Bosons with three-body repulsion on the kagome bilayer at filling 1/2

Each site of the infinite kagome bilayer (one layer directly above the other) holds any number of bosons, n = b†b. A site has 4 in-plane bonds and 1 interlayer bond.
H = −Σ_in-plane K_ij − 2 Σ_interlayer K_ij + Σ u_i, with K_ij = b_i†b_j + h.c. and u = 20n(n − 1)(n − 2).
Bound e, the lowest energy per site at mean density ⟨n⟩ = 1/2.

Bounds and percentage ranges are rounded outwards (lower ends down, upper ends up). Gaps and other percentages come from the printed numbers.

Anderson's bound writes H as a sum of overlapping cluster Hamiltonians h, each at least its lowest level. A chemical potential handles the density: replacing u by v = u + 6n shifts e by 3. Each h conserves N = Σ n, so small N can be diagonalized (levels at or near the minimum are rounded down, to certified floors). For the tail of large N, h is bounded by a sum of one-site floors, since ±K_ij ≤ n_i + n_j.
An in-plane bond has h = −K₁₂ + (1/6)(v₁ + v₂). On |1, 1⟩, |2, 0⟩ (symmetrized) it is [2, −2; −2, 2]. For N = 0…2 the lowest levels are 0, −0.0001, −0.0001. For whole n the floor is (10/3)n³ − 10n² + (20/3)n ≥ 0 on each end, so h ≥ 0 for all N.
An interlayer bond has 2 times the h of an in-plane bond.
So e ≥ −3 + 2 × (−0.0001) + 1/2 × (−0.0002) ≥ −3.001.

For the star of bonds around a site, let h be 0.52u + 2.69n at the centre, plus the mean of 0.33u + 1.52n − 2K over its 4 in-plane neighbours, plus 0.15u + 0.85n − K for its interlayer neighbour. For N = 0…6 the lowest levels are 0, −0.159, −0.317, −0.4016, −0.397, −0.297, −0.093, and none is below 0.233 from there to N = 12. For whole n the floor is 10.4n³ − 31.2n² + 20.49n ≥ 10n − 20.62 on the centre, 1.65n³ − 4.95n² + 3.18n ≥ 10n − 20.46 on each of 4 tips and 3n³ − 9n² + 5.85n ≥ 10n − 20.3 on one tip, so h ≥ 10N − 122.76, which is at least 7.24 from N = 13 on. The stars add up to H with u replaced by u + 5.06n, so e ≥ −2.53 − 0.4016 ≥ −2.932.

Trial states bound e from above. The best Gutzwiller product of one-site states that was found has probabilities P(0), P(1), … ≈ 0.576, 0.348, 0.076, <0.001, … with |⟨b⟩| = 0.68. From its unrounded amplitudes, on-site energy 0.0244 and hopping −2.8078 give e ≤ −2.783. Products of clusters of 2 sites, holding all the interlayer bonds, give −2.797. Those of 4 sites, holding 1/4 of the in-plane bonds and all the interlayer bonds, give −2.801.

In the table, a cluster's bonds first have equal weights within a class, each with its share of its ends. Then each u, n and bond gets its own weight. The chemical potential is optimized for every entry. Sectors up to the listed N (lower for a row's smaller clusters) are certified one by one, on symmetric states, which hold the lowest level by Perron–Frobenius. A double star is a bond and every bond that touches it. A star's rim is the bonds among its tips. 'With all neighbours' adds every adjacent site, and all bonds among them. An asterisk means that the tail's floor is reached, so a higher N could do better. Gaps from the reweighted bounds to −2.801 are relative to T = 2.82, the size of the hopping energy in the cluster product.
clusters | sites | N ≤ | states in the largest sector | e ≥ (equal) | e ≥ (reweighted) | gap | seconds
bonds | 2, 2 | 24 | 13 | −3.001 | −3.001 | 7.1% | 0.2
triangles + interlayer bonds | 3, 2 | 6 | 7 | −3.001 | −3.001 | 7.1% | 0.1
4-rings | 4 | 9 | 55 | −3.001 | −3.001 | 7.1% | 0.2
stars | 6 | 12 | 603 | −2.932 | −2.932 | 4.6% | 0.9
stars with their rims | 6 | 12 | 1092 | −2.937 | −2.932 | 4.6% | 2
double stars | 9, 10 | 19 | 189980 | −3.001* | −3.001* | 7.1% | 150
bonds with all neighbours | 9, 10 | 15 | 89484 | −3.001* | −3.001* | 7.1% | 77

For the stars, leaving the weights of n or of u unoptimized gives −2.932 or −2.932. With all weights free, also making equivalent sites agree on every P(n) up to n = 4 adds nothing visible. At the reweighted optimum (−2.932) the 6-site cluster has N = 3, and P(n) ≈ 0.569, 0.363, 0.068, <0.001, … on a site of degree 5, against 0.575, 0.350, 0.075, <0.001, … in the cluster product. Thus −2.932 ≤ e ≤ −2.801, and the Gutzwiller bound is too high by 0.63% to 5.3% of T.

With the hopping scaled by s, using reweighted stars:
s | e ≥ | Gutzwiller e ≤ | its largest |⟨b⟩|
1/4 | −0.732 | −0.690 | 0.68
1/2 | −1.464 | −1.385 | 0.68
3/4 | −2.198 | −2.082 | 0.68
5/4 | −3.667 | −3.486 | 0.69
3/2 | −4.404 | −4.192 | 0.69
2 | −5.878 | −5.610 | 0.69
As e is concave in s, the true hopping energy at s = 1 is at least (−5.878 + 2.801)/1 = −3.077 and at most (−2.801 + 0.732)/0.75 < −2.758.